What an optimal P, Q and G certificate looks like

Example 1: difluorocarbene with its F1–C–F3 angle at 100°, in 6-31G*

Difluorocarbene (CF₂, SMILES F[C]F, with its heavy atoms numbered from the left), with its F1–C–F3 angle set to 100°. Its nuclei are fixed at these points, in Å:
F1 0 −0.997 0.209
C 0 0 −0.628
F3 0 0.997 0.209
We keep 18 electrons in 39 localized RHF/6-31G* orbitals, and freeze 6 core electrons. Filled in Hartree–Fock: 1 = sp(F1), 2 = px(F1), 3 = p(F1), 4 = σ(F1–C), 5 = sp(C), 6 = σ(C–F3), 7 = sp(F3), 8 = px(F3), 9 = p(F3). Empty: 10 = σ*(F1–C), 11 = px(C), 12 = σ*(C–F3). Outer (empty, and beyond the valence shells): 13–21 = s, px, py, pz, dxy, dyz, dz², dxz, dx²−y² on F1; 22–30 = s, px, py, pz, dxy, dyz, dz², dxz, dx²−y² on C; 31–39 = s, px, py, pz, dxy, dyz, dz², dxz, dx²−y² on F3.

H is the Hamiltonian in these orbitals, defined by its integrals rounded to doubles, and E₀ is its lowest singlet energy, in this finite basis and not the continuum. Energies are in millihartree, measured from the Hartree–Fock energy, rounded to −236.65547 hartree. Hartree–Fock means the solution that our iterations reach, which need not be the lowest. Bounds are proved, rounding errors included, and other numbers are only computed. The bounds are rounded outwards, and the windows between them come from the printed numbers. A solve can stop short of its optimum, usually by under 0.1 millihartree, so two solves of the same program can differ slightly.

A lower bound L comes from a semidefinite program that writes H − L as a sum of squares, plus terms that vanish at this electron number and spin. The P, Q and G conditions supply the squares O†O in which O is a sum of terms a_p a_q (P), of terms a†_p a†_q (Q), or of terms a†_p a_q and a constant (G).

An upper bound comes from a trial state, for which we try two or more choices of orbitals and starting point, suggested by a rough solve of a larger program that also has squares of cubic operators, and keep the most promising. Apart from the bound, we compute the state's second-order perturbation correction, from a random sample of its terms if there are too many to sum.

A selected-CI trial state of about 500,000 determinants in localized orbitals gives E₀ ≤ −454.6, and second-order perturbation theory would lower its energy by 17.0. P, Q and G give E₀ ≥ −597.7, so the window between the bounds is 143.1 wide.

Each condition splits into blocks by the spin of O. Singlet P has the terms b(p,q) = (a_p↑ a_q↓ + a_q↑ a_p↓)/√2 and b(p,p) = a_p↑ a_p↓, and singlet Q has their adjoints. Singlet G has e(p,q) = (a†_p↑ a_q↑ + a†_p↓ a_q↓)/√2. For a triplet block we show one spin component, which carries the weight of all three. Every term of G has its Hartree–Fock mean subtracted. A block's weight is the sum of its squared coefficients, its rank counts its orthogonal squares that weigh over 1 millihartree, and its slack is the mean of its squares in the trial state. The slacks add up to the window, apart from rounding. A spin multiplet of squares counts once in the rank, and in full in the weight.
block | rank | weight | slack
singlet P | 454 | 46000 | 20.48
triplet P | 352 | 110000 | 17.43
singlet Q | 26 | 4100 | 8.66
triplet Q | 7 | 480 | 1.21
singlet G | 274 | 83000 | 71.87
triplet G | 167 | 39000 | 23.38

Let Z be a block's Gram matrix, so that its squares sum to Σ Z_AB A†B over its terms A and B. A term's weight is Z_AA. Completing the square on A splits off Z_AA O†O, with O = Σ_B (Z_AB/Z_AA) B. The bound is tight only if O nearly annihilates the ground state. If Hartree–Fock dominates that state, O is built mostly of terms that annihilate Hartree–Fock, and uses the other terms X to cancel what correlation leaves. If X is nearly orthogonal to the rest of those, its best coefficient is about −Σ_B c_B ⟨X†B⟩/⟨X†X⟩, where the c_B are the coefficients of the terms that annihilate Hartree–Fock. Below, means are in the trial state, in thousandths.

Singlet P. Here are some of its heaviest terms.
term | orbitals | weight
b(30,30) | outer dx²−y²(C) | 360
b(26,26) | outer dxy(C) | 350
b(27,27) | outer dyz(C) | 340
b(28,28) | outer dz²(C) | 340
b(36,36) | outer dyz(F3) | 340
b(29,29) | outer dxz(C) | 320
b(17,17) | outer dxy(F1) | 310
b(37,37) | outer dz²(F3) | 310

Complete the square on b(30,30). The largest term of O that doesn't annihilate Hartree–Fock is X = b(5,5), for sp(C), with ⟨X†X⟩ = 963. The largest that do are these.
term B | orbitals | coefficient | ⟨B†B⟩ | ⟨X†B⟩
b(30,30) | outer dx²−y²(C) | 1.00 | 0.098 | −6
b(26,26) | outer dxy(C) | 0.60 | 0.11 | −6
b(29,29) | outer dxz(C) | 0.26 | 0.25 | −14
b(27,27) | outer dyz(C) | 0.24 | 0.22 | −12
b(11,11) | px(C) | 0.17 | 18.8 | −117
b(23,11) | outer px(C) and px(C) | −0.17 | 0.25 | 6
b(28,28) | outer dz²(C) | 0.16 | 0.31 | −15
b(10,10) | σ*(F1–C) | 0.13 | 6.0 | −36
These suggest −(−1.00·6 − 0.60·6 − 0.26·14 − 0.24·12 − 0.17·117 − 0.17·6 − 0.16·15 − 0.13·36)/963 = 0.046 for the coefficient of X, and the certificate has 0.089.
With only the terms that annihilate Hartree–Fock, ⟨O†O⟩ would be 4.6. With all its terms it is 1.6.

Complete the square on b(27,27). The largest term of O that doesn't annihilate Hartree–Fock is X = b(5,5), for sp(C), with ⟨X†X⟩ = 963. The largest that do are these.
term B | orbitals | coefficient | ⟨B†B⟩ | ⟨X†B⟩
b(27,27) | outer dyz(C) | 1.00 | 0.22 | −12
b(28,28) | outer dz²(C) | 0.44 | 0.31 | −15
b(29,29) | outer dxz(C) | 0.29 | 0.25 | −14
b(26,26) | outer dxy(C) | 0.27 | 0.11 | −6
b(30,30) | outer dx²−y²(C) | 0.25 | 0.098 | −6
b(12,12) | σ*(C–F3) | 0.18 | 6.0 | −36
b(10,10) | σ*(F1–C) | 0.18 | 6.0 | −36
These suggest −(−1.00·12 − 0.44·15 − 0.29·14 − 0.27·6 − 0.25·6 − 0.18·36 − 0.18·36)/963 = 0.040 for the coefficient of X, and the certificate has 0.098.
With only the terms that annihilate Hartree–Fock, ⟨O†O⟩ would be 5.8. With all its terms it is 1.6.

Triplet P. Here are some of its heaviest terms.
term | orbitals | weight
a27↑ a5↑ | outer dyz(C) and sp(C) | 1300
a28↑ a5↑ | outer dz²(C) and sp(C) | 1300
a29↑ a5↑ | outer dxz(C) and sp(C) | 1200
a36↑ a9↑ | outer dyz(F3) and p(F3) | 1200
a26↑ a5↑ | outer dxy(C) and sp(C) | 1100
a30↑ a5↑ | outer dx²−y²(C) and sp(C) | 1100
a19↑ a3↑ | outer dz²(F1) and p(F1) | 1100
a32↑ a8↑ | outer px(F3) and px(F3) | 1100

Complete the square on a27↑ a5↑. The largest term of O that doesn't annihilate Hartree–Fock is X = a6↑ a5↑, for σ(C–F3) and sp(C), with ⟨X†X⟩ = 956. The largest that do are these.
term B | orbitals | coefficient | ⟨B†B⟩ | ⟨X†B⟩
a27↑ a5↑ | outer dyz(C) and sp(C) | 1.00 | 0.64 | −3
a28↑ a6↑ | outer dz²(C) and σ(C–F3) | −0.19 | 1.1 | 4
a28↑ a4↑ | outer dz²(C) and σ(F1–C) | 0.19 | 1.1 | 0
a24↑ a5↑ | outer py(C) and sp(C) | 0.17 | 1.1 | 0
a12↑ a5↑ | σ*(C–F3) and sp(C) | −0.13 | 12.2 | 1
These suggest −(−1.00·3 − 0.19·4 − 0.13·1)/956 = 0.004 for the coefficient of X, and the certificate has 0.006.
With only the terms that annihilate Hartree–Fock, ⟨O†O⟩ would be 0.22. With all its terms it is 0.21.

Complete the square on a32↑ a8↑. Its largest terms are these.
term B | orbitals | coefficient | ⟨B†B⟩
a32↑ a8↑ | outer px(F3) and px(F3) | 1.00 | 0.50
a31↑ a7↑ | outer s(F3) and sp(F3) | 0.65 | 0.58
a31↑ a6↑ | outer s(F3) and σ(C–F3) | 0.29 | 2.5
a34↑ a9↑ | outer pz(F3) and p(F3) | −0.24 | 1.5
a33↑ a9↑ | outer py(F3) and p(F3) | 0.22 | 1.7
With only the terms that annihilate Hartree–Fock, ⟨O†O⟩ would be 0.27. With all its terms it is 0.27.

Singlet Q. Here are some of its heaviest terms.
term | orbitals | weight
b(1,1)† | sp(F1) | 340
b(4,4)† | σ(F1–C) | 280
b(9,7)† | p(F3) and sp(F3) | 200
b(3,3)† | p(F1) | 190
b(2,2)† | px(F1) | 190
b(8,7)† | px(F3) and sp(F3) | 180
b(8,6)† | px(F3) and σ(C–F3) | 150
b(4,3)† | σ(F1–C) and p(F1) | 140

Complete the square on b(1,1)†. The largest term of O that doesn't annihilate Hartree–Fock is X = b(19,19)†, for outer dz²(F1), with ⟨X†X⟩ = 997. The largest that do are these.
term B | orbitals | coefficient | ⟨B†B⟩ | ⟨X†B⟩
b(1,1)† | sp(F1) | 1.00 | 2.5 | −10
b(3,3)† | p(F1) | 0.41 | 3.5 | −15
b(2,2)† | px(F1) | 0.34 | 5.6 | −6
b(4,4)† | σ(F1–C) | 0.19 | 5.0 | −8
b(11,2)† | px(C) and px(F1) | −0.10 | 18.7 | 0
b(10,4)† | σ*(F1–C) and σ(F1–C) | 0.10 | 13.1 | 0
b(13,1)† | outer s(F1) and sp(F1) | −0.08 | 8.4 | 0
b(12,3)† | σ*(C–F3) and p(F1) | −0.06 | 12.2 | 0
These suggest −(−1.00·10 − 0.41·15 − 0.34·6 − 0.19·8)/997 = 0.020 for the coefficient of X, and the certificate has 0.039.
With only the terms that annihilate Hartree–Fock, ⟨O†O⟩ would be 7.3. With all its terms it is 3.6.

Triplet Q. Here are some of its heaviest terms.
term | orbitals | weight
a†12↑ a†6↑ | σ*(C–F3) and σ(C–F3) | 72
a†9↑ a†8↑ | p(F3) and px(F3) | 49
a†11↑ a†8↑ | px(C) and px(F3) | 38
a†7↑ a†1↑ | sp(F3) and sp(F1) | 31

Complete the square on a†12↑ a†6↑. The largest term of O that doesn't annihilate Hartree–Fock is X = a†32↑ a†11↑, for outer px(F3) and px(C), with ⟨X†X⟩ = 962. The largest that do are these.
term B | orbitals | coefficient | ⟨B†B⟩ | ⟨X†B⟩
a†12↑ a†6↑ | σ*(C–F3) and σ(C–F3) | 1.00 | 4.8 | 0
a†11↑ a†8↑ | px(C) and px(F3) | 0.73 | 9.2 | −2
a†10↑ a†4↑ | σ*(F1–C) and σ(F1–C) | −0.53 | 4.8 | 0
a†11↑ a†2↑ | px(C) and px(F1) | 0.33 | 9.2 | 0
a†10↑ a†9↑ | σ*(F1–C) and p(F3) | 0.26 | 9.7 | 0
a†32↑ a†8↑ | outer px(F3) and px(F3) | 0.25 | 12.0 | −30
These suggest −(−0.73·2 − 0.25·30)/962 = 0.009 for the coefficient of X, and the certificate has 0.015.
With only the terms that annihilate Hartree–Fock, ⟨O†O⟩ would be 9.4. With all its terms it is 9.3.

Singlet G. Here are some of its heaviest terms.
term | orbitals | weight
e(1,13) | outer s(F1) → sp(F1) | 890
e(8,32) | outer px(F3) → px(F3) | 830
e(9,36) | outer dyz(F3) → p(F3) | 730
e(3,19) | outer dz²(F1) → p(F1) | 700
e(8,38) | outer dxz(F3) → px(F3) | 680
e(8,35) | outer dxy(F3) → px(F3) | 680
e(6,12) | σ*(C–F3) → σ(C–F3) | 670
e(8,39) | outer dx²−y²(F3) → px(F3) | 670

Complete the square on e(1,13). The largest term of O that doesn't annihilate Hartree–Fock is X = e(14,2), for px(F1) → outer px(F1), with ⟨X†X⟩ = 985. The largest that do are these.
term B | orbitals | coefficient | ⟨B†B⟩ | ⟨X†B⟩
e(1,13) | outer s(F1) → sp(F1) | 1.00 | 3.5 | −28
e(2,14) | outer px(F1) → px(F1) | 0.51 | 7.6 | −35
e(3,16) | outer pz(F1) → p(F1) | 0.41 | 5.0 | −34
e(3,15) | outer py(F1) → p(F1) | 0.37 | 3.8 | −29
e(1,15) | outer py(F1) → sp(F1) | −0.36 | 1.6 | 19
e(1,16) | outer pz(F1) → sp(F1) | 0.32 | 1.3 | −17
e(4,10) | σ*(F1–C) → σ(F1–C) | −0.23 | 12.9 | 35
These suggest −(−1.00·28 − 0.51·35 − 0.41·34 − 0.37·29 − 0.36·19 − 0.32·17 − 0.23·35)/985 = 0.092 for the coefficient of X, and the certificate has 0.114.
With only the terms that annihilate Hartree–Fock, ⟨O†O⟩ would be 49.1. With all its terms it is 2.6.

Complete the square on e(9,36). The largest term of O that doesn't annihilate Hartree–Fock is X = e(36,9), for p(F3) → outer dyz(F3), with ⟨X†X⟩ = 988. The largest that do are these.
term B | orbitals | coefficient | ⟨B†B⟩ | ⟨X†B⟩
e(9,36) | outer dyz(F3) → p(F3) | 1.00 | 1.5 | −16
e(6,37) | outer dz²(F3) → σ(C–F3) | −0.53 | 0.75 | 14
e(7,37) | outer dz²(F3) → sp(F3) | 0.52 | 0.46 | −12
e(8,35) | outer dxy(F3) → px(F3) | −0.50 | 1.6 | 14
e(8,38) | outer dxz(F3) → px(F3) | 0.46 | 1.6 | −13
These suggest −(−1.00·16 − 0.53·14 − 0.52·12 − 0.50·14 − 0.46·13)/988 = 0.043 for the coefficient of X, and the certificate has 0.066.
With only the terms that annihilate Hartree–Fock, ⟨O†O⟩ would be 10.8. With all its terms it is 1.9.

Triplet G. Here are some of its heaviest terms.
term | orbitals | weight
a†5↓ a28↑ | outer dz²(C) → sp(C) | 580
a†3↓ a18↑ | outer dyz(F1) → p(F1) | 490
a†3↓ a19↑ | outer dz²(F1) → p(F1) | 450
a†2↓ a20↑ | outer dxz(F1) → px(F1) | 440
a†5↓ a27↑ | outer dyz(C) → sp(C) | 430
a†2↓ a21↑ | outer dx²−y²(F1) → px(F1) | 430
a†2↓ a17↑ | outer dxy(F1) → px(F1) | 430
a†5↓ a29↑ | outer dxz(C) → sp(C) | 420

Complete the square on a†5↓ a28↑. The largest term of O that doesn't annihilate Hartree–Fock is X = a†28↓ a5↑, for sp(C) → outer dz²(C), with ⟨X†X⟩ = 968. The largest that do are these.
term B | orbitals | coefficient | ⟨B†B⟩ | ⟨X†B⟩
a†5↓ a28↑ | outer dz²(C) → sp(C) | 1.00 | 0.56 | 15
a†11↓ a29↑ | outer dxz(C) → px(C) | −0.22 | 0.76 | 0
a†4↓ a27↑ | outer dyz(C) → σ(F1–C) | 0.21 | 0.17 | −1
a†6↓ a27↑ | outer dyz(C) → σ(C–F3) | −0.21 | 0.17 | 1
a†5↓ a25↑ | outer pz(C) → sp(C) | 0.20 | 1.2 | 2
a†2↓ a29↑ | outer dxz(C) → px(F1) | −0.20 | 0.088 | 1
a†8↓ a29↑ | outer dxz(C) → px(F3) | −0.20 | 0.088 | 1
a†5↓ a22↑ | outer s(C) → sp(C) | −0.16 | 1.5 | −5
These suggest −(1.00·15 − 0.21·1 − 0.21·1 + 0.20·2 − 0.20·1 − 0.20·1 + 0.16·5)/968 = −0.016 for the coefficient of X, and the certificate has −0.028.
With only the terms that annihilate Hartree–Fock, ⟨O†O⟩ would be 1.2. With all its terms it is 0.41.

Complete the square on a†5↓ a27↑. The largest term of O that doesn't annihilate Hartree–Fock is X = a†12↓ a5↑, for sp(C) → σ*(C–F3), with ⟨X†X⟩ = 956. The largest that do are these.
term B | orbitals | coefficient | ⟨B†B⟩ | ⟨X†B⟩
a†5↓ a27↑ | outer dyz(C) → sp(C) | 1.00 | 0.73 | −15
a†6↓ a30↑ | outer dx²−y²(C) → σ(C–F3) | 0.27 | 0.11 | 0
a†4↓ a30↑ | outer dx²−y²(C) → σ(F1–C) | −0.27 | 0.11 | 2
a†8↓ a26↑ | outer dxy(C) → px(F3) | −0.22 | 0.098 | 2
a†2↓ a26↑ | outer dxy(C) → px(F1) | −0.22 | 0.098 | 1
These suggest −(−1.00·15 − 0.27·2 − 0.22·2 − 0.22·1)/956 = 0.017 for the coefficient of X, and the certificate has 0.037.
With only the terms that annihilate Hartree–Fock, ⟨O†O⟩ would be 2.1. With all its terms it is 0.45.

Example 2: BF²⁺ at 3.00 Å (singlet), in 6-31G*

The definitions and methods carry over from above, with every symbol now referring to this example.

BF²⁺, with its nuclei 3.00 Å apart along z. We keep 8 electrons in 26 localized RHF/6-31G* orbitals, and freeze 4 core electrons. Filled in Hartree–Fock: 1 = s(B), 2 = s(F), 3 = px(F), 4 = py(F). Empty: 5 = pz(B), 6 = px(B), 7 = py(B), 8 = pz(F). Outer (empty, and beyond the valence shells): 9–17 = s, px, py, pz, dxy, dyz, dz², dxz, dx²−y² on B; 18–26 = s, px, py, pz, dxy, dyz, dz², dxz, dx²−y² on F.

Energies are in millihartree, measured from the Hartree–Fock energy, rounded to −122.69396 hartree.

A selected-CI trial state of about 400,000 determinants in natural orbitals gives E₀ ≤ −211.1, and second-order perturbation theory would lower its energy by less than 0.01. P, Q and G give E₀ ≥ −327.0, so the window between the bounds is 115.9 wide.

block | rank | weight | slack
singlet P | 254 | 60000 | 11.60
triplet P | 215 | 94000 | 8.22
singlet Q | 6 | 1300 | 9.78
triplet Q | 0 | under 1 | 0.00
singlet G | 121 | 35000 | 72.76
triplet G | 94 | 23000 | 13.35

Singlet P. Here are some of its heaviest terms.
term | orbitals | weight
b(9,9) | outer s(B) | 1100
b(17,17) | outer dx²−y²(B) | 1000
b(13,13) | outer dxy(B) | 1000
b(14,14) | outer dyz(B) | 760
b(15,15) | outer dz²(B) | 670
b(14,13) | outer dyz(B) and outer dxy(B) | 620
b(16,14) | outer dxz(B) and outer dyz(B) | 600
b(15,13) | outer dz²(B) and outer dxy(B) | 590

Complete the square on b(9,9). The largest term of O that doesn't annihilate Hartree–Fock is X = b(1,1), for s(B), with ⟨X†X⟩ = 736. The largest that do are these.
term B | orbitals | coefficient | ⟨B†B⟩ | ⟨X†B⟩
b(9,9) | outer s(B) | 1.00 | 0.34 | −16
b(17,17) | outer dx²−y²(B) | 0.14 | 0.027 | −4
b(13,13) | outer dxy(B) | 0.13 | 0.027 | −4
b(15,15) | outer dz²(B) | 0.11 | 0.032 | −5
b(14,14) | outer dyz(B) | 0.11 | 0.030 | −5
b(16,16) | outer dxz(B) | 0.10 | 0.030 | −5
b(10,10) | outer px(B) | 0.05 | 0.035 | −5
b(11,11) | outer py(B) | 0.05 | 0.035 | −5
These suggest −(−1.00·16 − 0.14·4 − 0.13·4 − 0.11·5 − 0.11·5 − 0.10·5 − 0.05·5 − 0.05·5)/736 = 0.026 for the coefficient of X, and the certificate has 0.043.
With only the terms that annihilate Hartree–Fock, ⟨O†O⟩ would be 1.3. With all its terms it is 0.00.

Complete the square on b(14,14). The largest term of O that doesn't annihilate Hartree–Fock is X = b(1,1), for s(B), with ⟨X†X⟩ = 736. The largest that do are these.
term B | orbitals | coefficient | ⟨B†B⟩ | ⟨X†B⟩
b(14,14) | outer dyz(B) | 1.00 | 0.030 | −5
b(13,13) | outer dxy(B) | 0.24 | 0.027 | −4
b(17,17) | outer dx²−y²(B) | 0.23 | 0.027 | −4
b(15,15) | outer dz²(B) | 0.20 | 0.032 | −5
b(16,16) | outer dxz(B) | 0.18 | 0.030 | −5
b(9,9) | outer s(B) | 0.15 | 0.34 | −16
b(7,7) | py(B) | 0.11 | 13.9 | −99
These suggest −(−1.00·5 − 0.24·4 − 0.23·4 − 0.20·5 − 0.18·5 − 0.15·16 − 0.11·99)/736 = 0.030 for the coefficient of X, and the certificate has 0.067.
With only the terms that annihilate Hartree–Fock, ⟨O†O⟩ would be 2.6. With all its terms it is 0.04.

Triplet P. Here are some of its heaviest terms.
term | orbitals | weight
a24↑ a8↑ | outer dz²(F) and pz(F) | 1500
a21↑ a8↑ | outer pz(F) and pz(F) | 1400
a23↑ a8↑ | outer dyz(F) and pz(F) | 1400
a19↑ a3↑ | outer px(F) and px(F) | 1300
a26↑ a4↑ | outer dx²−y²(F) and py(F) | 1300
a15↑ a1↑ | outer dz²(B) and s(B) | 1200
a17↑ a9↑ | outer dx²−y²(B) and outer s(B) | 1200
a13↑ a9↑ | outer dxy(B) and outer s(B) | 1200

Complete the square on a24↑ a8↑. Its largest terms are these.
term B | orbitals | coefficient | ⟨B†B⟩
a24↑ a8↑ | outer dz²(F) and pz(F) | 1.00 | 0.52
a25↑ a3↑ | outer dxz(F) and px(F) | −0.53 | 0.36
a23↑ a4↑ | outer dyz(F) and py(F) | −0.53 | 0.46
a24↑ a1↑ | outer dz²(F) and s(B) | −0.20 | 1.8
a18↑ a8↑ | outer s(F) and pz(F) | −0.11 | 2.0
a21↑ a2↑ | outer pz(F) and s(F) | −0.09 | 5.5
With only the terms that annihilate Hartree–Fock, ⟨O†O⟩ would be 0.35. With all its terms it is 0.34.

Complete the square on a19↑ a3↑. Its largest terms are these.
term B | orbitals | coefficient | ⟨B†B⟩
a19↑ a3↑ | outer px(F) and px(F) | 1.00 | 0.18
a18↑ a2↑ | outer s(F) and s(F) | 0.48 | 0.68
a21↑ a8↑ | outer pz(F) and pz(F) | 0.19 | 0.56
a26↑ a2↑ | outer dx²−y²(F) and s(F) | −0.17 | 1.3
a20↑ a4↑ | outer py(F) and py(F) | 0.16 | 0.31
a26↑ a18↑ | outer dx²−y²(F) and outer s(F) | 0.14 | 0.0037
a24↑ a2↑ | outer dz²(F) and s(F) | 0.10 | 1.7
With only the terms that annihilate Hartree–Fock, ⟨O†O⟩ would be 0.10. With all its terms it is 0.10.

Singlet Q. Here are some of its heaviest terms.
term | orbitals | weight
b(3,2)† | px(F) and s(F) | 230
b(8,2)† | pz(F) and s(F) | 230
b(2,2)† | s(F) | 210
b(1,1)† | s(B) | 200
b(4,4)† | py(F) | 45
b(8,8)† | pz(F) | 41
b(8,1)† | pz(F) and s(B) | 16
b(18,2)† | outer s(F) and s(F) | 14

Complete the square on b(3,2)†. The largest term of O that doesn't annihilate Hartree–Fock is X = b(25,8)†, for outer dxz(F) and pz(F), with ⟨X†X⟩ = 427. The largest that do are these.
term B | orbitals | coefficient | ⟨B†B⟩
b(3,2)† | px(F) and s(F) | 1.00 | 5.5
b(22,4)† | outer dxy(F) and py(F) | 0.08 | 11.2
b(26,3)† | outer dx²−y²(F) and px(F) | 0.08 | 502.0
b(24,3)† | outer dz²(F) and px(F) | −0.03 | 502.9
None of these overlaps much with X, whose coefficient is 0.079.
With only the terms that annihilate Hartree–Fock, ⟨O†O⟩ would be 4.1. With all its terms it is 6.3.

Singlet G. Here are some of its heaviest terms.
term | orbitals | weight
e(8,21) | outer pz(F) → pz(F) | 830
e(8,24) | outer dz²(F) → pz(F) | 820
e(2,18) | outer s(F) → s(F) | 800
e(3,19) | outer px(F) → px(F) | 740
e(8,25) | outer dxz(F) → pz(F) | 710
e(4,23) | outer dyz(F) → py(F) | 670
e(3,24) | outer dz²(F) → px(F) | 470
e(1,15) | outer dz²(B) → s(B) | 420

Complete the square on e(8,21). The largest term of O that doesn't annihilate Hartree–Fock is X = e(20,4), for py(F) → outer py(F), with ⟨X†X⟩ = 993. The largest that do are these.
term B | orbitals | coefficient | ⟨B†B⟩ | ⟨X†B⟩
e(8,21) | outer pz(F) → pz(F) | 1.00 | 6.0 | −34
e(2,18) | outer s(F) → s(F) | 0.73 | 4.9 | −38
e(3,19) | outer px(F) → px(F) | 0.59 | 2.6 | −27
e(4,20) | outer py(F) → py(F) | 0.59 | 11.1 | −41
e(15,15) | outer dz²(B) | 0.29 | 0.16 | 0
e(17,17) | outer dx²−y²(B) | 0.29 | 0.054 | 0
e(5,5) | pz(B) | 0.29 | 58.6 | 1
e(13,13) | outer dxy(B) | 0.29 | 0.054 | 0
These suggest −(−1.00·34 − 0.73·38 − 0.59·27 − 0.59·41 + 0.29·1)/993 = 0.102 for the coefficient of X, and the certificate has 0.139.
With only the terms that annihilate Hartree–Fock, ⟨O†O⟩ would be 25.6. With all its terms it is 4.3.

Complete the square on e(4,23). The largest term of O that doesn't annihilate Hartree–Fock is X = e(8,2), for s(F) → pz(F), with ⟨X†X⟩ = 427. The largest that do are these.
term B | orbitals | coefficient | ⟨B†B⟩ | ⟨X†B⟩
e(8,24) | outer dz²(F) → pz(F) | 1.03 | 2.6 | −26
e(4,23) | outer dyz(F) → py(F) | 1.00 | 1.8 | −16
e(3,25) | outer dxz(F) → px(F) | 0.74 | 0.66 | −1
e(2,8) | pz(F) → s(F) | 0.51 | 7.7 | 1
e(18,21) | outer pz(F) → outer s(F) | 0.38 | 6.2 | 0
e(8,26) | outer dx²−y²(F) → pz(F) | 0.27 | 1.4 | 16
e(2,21) | outer pz(F) → s(F) | −0.23 | 0.28 | 4
These suggest −(−1.03·26 − 1.00·16 − 0.74·1 + 0.51·1 + 0.27·16 − 0.23·4)/427 = 0.093 for the coefficient of X, and the certificate has 0.156.
With only the terms that annihilate Hartree–Fock, ⟨O†O⟩ would be 10.2. With all its terms it is 2.4.

Triplet G. Here are some of its heaviest terms.
term | orbitals | weight
a†17↓ a17↑ | outer dx²−y²(B) | 660
a†13↓ a13↑ | outer dxy(B) | 650
a†4↓ a22↑ | outer dxy(F) → py(F) | 600
a†9↓ a9↑ | outer s(B) | 600
a†2↓ a22↑ | outer dxy(F) → s(F) | 560
a†2↓ a26↑ | outer dx²−y²(F) → s(F) | 560
a†8↓ a24↑ | outer dz²(F) → pz(F) | 560
a†8↓ a23↑ | outer dyz(F) → pz(F) | 540

Complete the square on a†17↓ a17↑. The largest term of O that doesn't annihilate Hartree–Fock is X = a†9↓ a1↑, for s(B) → outer s(B), with ⟨X†X⟩ = 843. The largest that do are these.
term B | orbitals | coefficient | ⟨B†B⟩
a†17↓ a17↑ | outer dx²−y²(B) | 1.00 | under 0.001
a†13↓ a13↑ | outer dxy(B) | 0.24 | under 0.001
a†15↓ a15↑ | outer dz²(B) | 0.22 | 0.093
a†14↓ a14↑ | outer dyz(B) | 0.21 | 0.045
a†16↓ a16↑ | outer dxz(B) | 0.19 | 0.045
None of these overlaps much with X, whose coefficient is 0.007.
With only the terms that annihilate Hartree–Fock, ⟨O†O⟩ would be 0.10. With all its terms it is 0.08.

Complete the square on a†2↓ a26↑. The largest term of O that doesn't annihilate Hartree–Fock is X = a†26↓ a2↑, for s(F) → outer dx²−y²(F), with ⟨X†X⟩ = 991. The largest that do are these.
term B | orbitals | coefficient | ⟨B†B⟩ | ⟨X†B⟩
a†2↓ a26↑ | outer dx²−y²(F) → s(F) | 1.00 | 0.51 | 8
a†4↓ a20↑ | outer py(F) → py(F) | 0.20 | 2.0 | 2
a†3↓ a19↑ | outer px(F) → px(F) | −0.20 | 2.6 | −1
a†18↓ a26↑ | outer dx²−y²(F) → outer s(F) | −0.12 | 1.6 | 0
a†26↓ a18↑ | outer s(F) → outer dx²−y²(F) | −0.10 | 3.5 | 11
a†24↓ a26↑ | outer dx²−y²(F) → outer dz²(F) | 0.07 | 1.5 | 0
These suggest −(1.00·8 + 0.20·2 + 0.20·1 − 0.10·11)/991 = −0.008 for the coefficient of X, and the certificate has −0.030.
With only the terms that annihilate Hartree–Fock, ⟨O†O⟩ would be 0.40. With all its terms it is 0.78.